Lattice gas on the stretched triangular lattice, with a hard core, V₅, V₆ and V₇

The infinite stretched triangular lattice consists of the integer points (x, y) with x + y even, with metric R² = x² + 5y². Each site has an occupation n = 0 or 1, and H = Σ V nᵢnⱼ, counting each pair once, with couplings labelled by symmetry class. No two particles may form a pair of class 1, 2, 3 or 4.

class | R² | example | pairs per site
1 | 4 | (0,0) to (2,0) | 1
2 | 6 | (0,0) to (1,1) | 2
3 | 14 | (0,0) to (3,1) | 2
4 | 16 | (0,0) to (4,0) | 1
5 | 20 | (0,0) to (0,2) | 1
6 | 24 | (0,0) to (2,2) | 2
7 | 30 | (0,0) to (5,1) | 2

Bound the least energy per site E₀ at each density θ from 0 to close packing, for (V₅, V₆, V₇) = (4, 3, 1), (6, 4, 5), (10, 7, 1) and (10, 11, 10).

With spatial averages θ = ⟨n⟩ and P = ⟨nᵢnⱼ⟩, the energy per site is E = V₅P₅ + 2V₆P₆ + 2V₇P₇. An inequality that holds in every state of a small cluster can be averaged over all the cluster's symmetry images. That makes it a linear constraint on these moments in any configuration, periodic or not. Below, a, b, c, … are the values on a cluster's sites, in order, and brackets give the classes of their pairs. Coexisting domains of two structures attain the chord between their points (θ, E). Kanamori's method proves a chord to be E₀ by writing E minus the chord as a sum of nonnegative terms.

For (4, 3, 1), E = 4P₅ + 6P₆ + 2P₇. A search of periodic cells suggests these structures, with moments (θ, P₅, P₆, P₇):
I: the empty lattice; (0, 0, 0, 0); E = 0
II: particles only where x + 2y ≡ 0 mod 8 (8-site cell); (1/8, 0, 0, 0); E = 0
III: particles only where x + 2y ≡ 0 mod 7 (7-site cell); (1/7, 0, 0, 1/14); E = 1/7
IV: particles only where 2x + y ≡ 0 mod 6 (6-site cell); (1/6, 0, 1/12, 0); E = 1/2
V: particles only where x ≡ 0 mod 5 (5-site cell); (1/5, 1/5, 0, 1/5); E = 6/5

Chord I–II is exact, as E = 4P₅ + 6P₆ + 2P₇ ≥ 0.
On the 10-site cluster a (−2,0), b (0,0), c (2,0), d (4,0), e (−3,1), f (−1,1), g (1,1), k (3,1), l (0,2), m (2,2), add these lines, whose means follow the arrows:
  −(b + c + e + f + g + k + l + m) → −8θ
  bl + cm → 2P₅
  al + bm + cl + dm → 4P₆
  ce + em → 2P₇
  ek − ad → 0, in a further class 8′, with R² = 36
Over 30 allowed states the least sum is −1, so L₁ = 1 − 8θ + 2P₅ + 4P₆ + 2P₇ ≥ 0.
Chord II–III is exact, as E − (8θ − 1) = L₁ + 2P₅ + 2P₆ ≥ 0.
On the 7-site cluster a (0,0), b (2,0), c (−1,1), d (1,1), e (3,1), f (0,2), g (2,2) [ab, ac, ad, ae, bc, bd, be, cd, ce, cf, cg, de, df, dg, ef, eg, fg excluded; af, bg in class 5; ag, bf in 6], the integer N = a+b+c+d+e+f+g has ⟨N⟩ = 7θ and ⟨N²⟩ = 7θ + 4P₅ + 4P₆, so (N−1)(N−2) ≥ 0 gives L₂ = 1 − 7θ + 2P₅ + 2P₆ ≥ 0.
Chord III–IV is exact, as E − (15θ − 2) = L₁ + L₂ ≥ 0.
On a (−2,0), b (0,0), c (2,0), d (−1,1), e (1,1), f (3,1), g (0,2) [ab, ac, ad, ae, bc, bd, be, bf, cd, ce, cf, de, df, dg, ef, eg, fg excluded; bg in 5; ag, cg in 6; af in 7], N = a+b+c+d+e+f+g has ⟨N⟩ = 7θ and ⟨N²⟩ = 7θ + 2P₅ + 4P₆ + 2P₇, so (N−1)(N−2) ≥ 0 gives L₃ = 1 − 7θ + P₅ + 2P₆ + P₇ ≥ 0.
Chord IV–V is exact, as E − (21θ − 3) = L₂ + 2L₃ ≥ 0.
On a (−2,0), b (0,0), c (2,0), d (0,2) [ab, ac, bc excluded; bd in 5; ad, cd in 6], N = a+b+c−d has ⟨N⟩ = 2θ and ⟨N²⟩ = 4θ − 2P₅ − 4P₆, so N(N−1) ≥ 0 gives L₄ = θ − P₅ − 2P₆ ≥ 0.
Also 1/5 − θ = (1/5)L₂ + (2/5)L₄ + (2/5)P₆, so V is close-packed.

So at chemical potential μ the ground state has θ = 1/8 for 0 < μ < 8, θ = 1/7 for 8 < μ < 15 and θ = 1/6 for 15 < μ < 21. A linear program at fixed θ also bounds E₀, starting from the range that the one-site moment leaves each term alone (Fréchet's inequalities). The table gives its bound at the θ of II, III, IV and V as larger clusters are admitted, and the worst gap there, relative to |E| = 6/5 of V.

θ | 1/8 | 1/7 | 1/6 | 1/5 | gap
each term alone (Fréchet) | 0 | 0 | 0 | 0 | 100%
plus L on ≤ 4 sites | 0 | 0 | 0 | 0 | 100%
plus L on ≤ 7 sites | 0 | 0 | 1/2 | 6/5 | 12%
plus L on ≤ 10 sites | 0 | 1/7 | 1/2 | 6/5 | 0

For (6, 4, 5), E = 6P₅ + 8P₆ + 10P₇. The candidates are:
I: θ = 0, E = 0
II: θ = 1/8, E = 0
IV: θ = 1/6, E = 2/3
V: θ = 1/5, E = 16/5

Chord I–II is exact, as E = 6P₅ + 8P₆ + 10P₇ ≥ 0.
Chord II–IV is exact, as E − (16θ − 2) = 2L₁ + 2P₅ + 6P₇ ≥ 0.
Chord IV–V is exact, as E − (76θ − 12) = 2L₂ + 10L₃ + 8L₄ ≥ 0.
So θ = 1/8 for 0 < μ < 16 and θ = 1/6 for 16 < μ < 76. At θ = 1/5 the linear program's bound, with Fréchet's inequalities always kept, drops from 16/5 to 14/5 without L₂, 11/5 without L₃ and 8/5 without L₄. No other single L matters there.

For (10, 7, 1), E = 10P₅ + 14P₆ + 2P₇. The candidates are:
I: θ = 0, E = 0
II: θ = 1/8, E = 0
III: θ = 1/7, E = 1/7
V: θ = 1/5, E = 12/5

Chord I–II is exact, as E = 10P₅ + 14P₆ + 2P₇ ≥ 0.
Chord II–III is exact, as E − (8θ − 1) = L₁ + 8P₅ + 10P₆ ≥ 0.
On a (1,−1), b (−2,0), c (0,0), d (2,0), e (−1,1), f (1,1), g (3,1), k (0,2), l (2,2), add:
  −a − 2(b + c + d + e + f + g + k) → −15θ
  2ck + af → 3P₅
  2(bk + dk) + ae + ag → 6P₆
  2bg → 2P₇
  ak − al → 0, in a further class 9, with R² = 46
Over 22 allowed states the least sum is −2, so L₅ = 2 − 15θ + 3P₅ + 6P₆ + 2P₇ ≥ 0.
Chord III–V is exact, as E − ((79/2)θ − 11/2) = (7/2)L₂ + L₅ + P₆ ≥ 0.
So θ = 1/8 for 0 < μ < 8 and θ = 1/7 for 8 < μ < 79/2. At θ = 1/5 the linear program's bound drops from 12/5 to 9/5 without L₂. No other single L matters there.

For (10, 11, 10), E = 10P₅ + 22P₆ + 20P₇. The candidates are:
I: θ = 0, E = 0
II: θ = 1/8, E = 0
VI: particles only where x ≡ 0 mod 6 (6-site cell); (1/6, 1/6, 0, 0); E = 5/3
V: θ = 1/5, E = 6

Chord I–II is exact, as E = 10P₅ + 22P₆ + 20P₇ ≥ 0.
Chord II–VI is exact, as E − (40θ − 5) = 5L₁ + 2P₆ + 10P₇ ≥ 0.
Chord VI–V is exact, as E − (130θ − 20) = 20L₃ + 10L₄ + 2P₆ ≥ 0.
So θ = 1/8 for 0 < μ < 40 and θ = 1/6 for 40 < μ < 130. At θ = 1/5 the linear program's bound drops from 6 to 21/5 without L₄. No other single L matters there.

The searches whose results were kept took 0.2 s, with candidate clusters and inequalities already listed.